Sums of squares for a spin-½ chain of period two with YXY, YIY, Z and X terms

Each cell n ∈ ℤ has two spins ½, with Pauli matrices (Xₙ, Yₙ, Zₙ) and (X′ₙ, Y′ₙ, Z′ₙ), and

H = Σₙ [−Y′ₙXₙ₊₁Y′ₙ₊₁ + 0.5 YₙYₙ₊₁ + 1.5 Z′ₙ − Xₙ].

Bound the ground-state energy per cell, e, by writing H as a constant plus squares.

Bounds are rounded outwards (lower ones down, upper ones up). Gaps come from the printed numbers.

Term by term, e ≥ −4. Anticommuting terms do better: (−Y′₁X₂Y′₂ + 1.5Z′₁)² = 3.25 and (0.5Y₁Y₂ − X₁)² = 1.25, so e ≥ −√3.25 − √1.25 ≥ −2.921.

A square A†A has a nonnegative mean, and a Pauli string's lies in [−1, 1]. Write ≃ for equality once summed over translates.
A = 2 + 4X₂ − 9iX′₁Y′₂ − 11Y′₁Y′₂ + Y′₁X₂Y′₂ has A†A = 223 + 198Z′₁ − 6X₂ − 18Z′₁X₂ − 36Y′₁Y′₂ − 84Y′₁X₂Y′₂ ≃ 223 − 6X₁ + 198Z′₁ − 18Z′₁X₂ − 36Y′₁Y′₂ − 84Y′₁X₂Y′₂.
B = 9 − 7X₂ + 2Y₁Y₂ − 2iX′₁Y′₂ + 2Y₂Y₃ − 3Y′₁X₂Y′₂ has B†B = 151 − 126X₂ + 12Z′₁X₂ + 36Y₁Y₂ + 42Y′₁Y′₂ + 36Y₂Y₃ + 8Y₁Y₃ − 54Y′₁X₂Y′₂ ≃ 151 − 126X₁ + 12Z′₁X₂ + 72Y₁Y₂ + 42Y′₁Y′₂ + 8Y₁Y₃ − 54Y′₁X₂Y′₂.
C = 1 + 3Y₁Y₂ + 3iZ₁Y₂ − Y₂Y₃ has C†C = 20 − 18X₁ + 6Y₁Y₂ − 2Y₂Y₃ − 6Y₁Y₃ ≃ 20 − 18X₁ + 4Y₁Y₂ − 6Y₁Y₃.
The summand of H is then ≃ 0.00758 A†A + 0.00654 B†B + 0.0072 C†C − 2.82188 − 0.00088 X₁ − 0.00084 Z′₁ + 0.05796 Z′₁X₂ + 0.00032 Y₁Y₂ − 0.0018 Y′₁Y′₂ − 0.00912 Y₁Y₃ − 0.01012 Y′₁X₂Y′₂, so e ≥ −2.90292, after subtracting the sizes of the leftover strings.

Matrix-product states of bond dimension χ give e ≤ −2.671 (χ = 2) and −2.726 (χ = 4 to 32). From its unrounded means, the best has ⟨A†A⟩ = 16.3, ⟨B†B⟩ = 2.0 and ⟨C†C⟩ = 1.6. With their weights these contribute 0.124 + 0.013 + 0.012 = 0.149 to its excess of about 0.177 over −2.90292, and the leftover strings the rest. The best product state found has −2.563, which puts the correlation energy at about 0.163. Gaps to −2.726 below are fractions of that.

A semidefinite program finds the best squares built from all strings, of limited length, in a window of sites (ordered 1, 1′, 2, …), with leftover terms of H bounded by their size:

most factors | most sites spanned | window | strings | e ≥ | gap | time
1 | 1 | 4 | 13 | −3.619 | 548% | 0.02 s
1 | 1 | 12 | 37 | −3.567 | 516% | 0.03 s
2 | 2 | 4 | 40 | −2.900 | 107% | 0.03 s
2 | 2 | 10 | 112 | −2.756 | 18% | 0.1 s
2 | 3 | 6 | 100 | −2.778 | 32% | 0.07 s
3 | 3 | 4 | 112 | −2.900 | 107% | 0.05 s
3 | 3 | 6 | 208 | −2.778 | 32% | 0.2 s
2 | 3 | 10 | 184 | −2.740 | 8.6% | 0.3 s
3 | 3 | 8 | 304 | −2.747 | 13% | 2 s
3 | 4 | 6 | 397 | −2.778 | 32% | 0.8 s
4 | 4 | 6 | 640 | −2.778 | 32% | 3 s

So −2.740 ≤ e ≤ −2.726. The lower bound comes from the row (2, 3, 10), by a separate certificate that is not printed. The row (2, 3, 10) falls from −2.740 to −2.743 when the squares may not use X′ₙ anywhere, −2.743 without Y′ₙ, −2.741 without ZₙY′ₙ, −2.741 without YₙY′ₙ, −2.741 without Y′ₙYₙ₊₁, −2.741 without Yₙ, −2.741 without Zₙ and −2.741 without Xₙ. Other strings, which it uses no more than these, were not tested.

uncertified mean | best row's optimum | trial state
Y′ₙXₙ₊₁Y′ₙ₊₁ | 0.379 | 0.338
YₙYₙ₊₁ | −0.247 | −0.223
Z′ₙ | −0.867 | −0.887
Xₙ | 0.936 | 0.947
Z′ₙXₙ₊₁ | −0.807 | −0.835
Y′ₙY′ₙ₊₁ | 0.368 | 0.335
YₙYₙ₊₂ | 0.124 | 0.076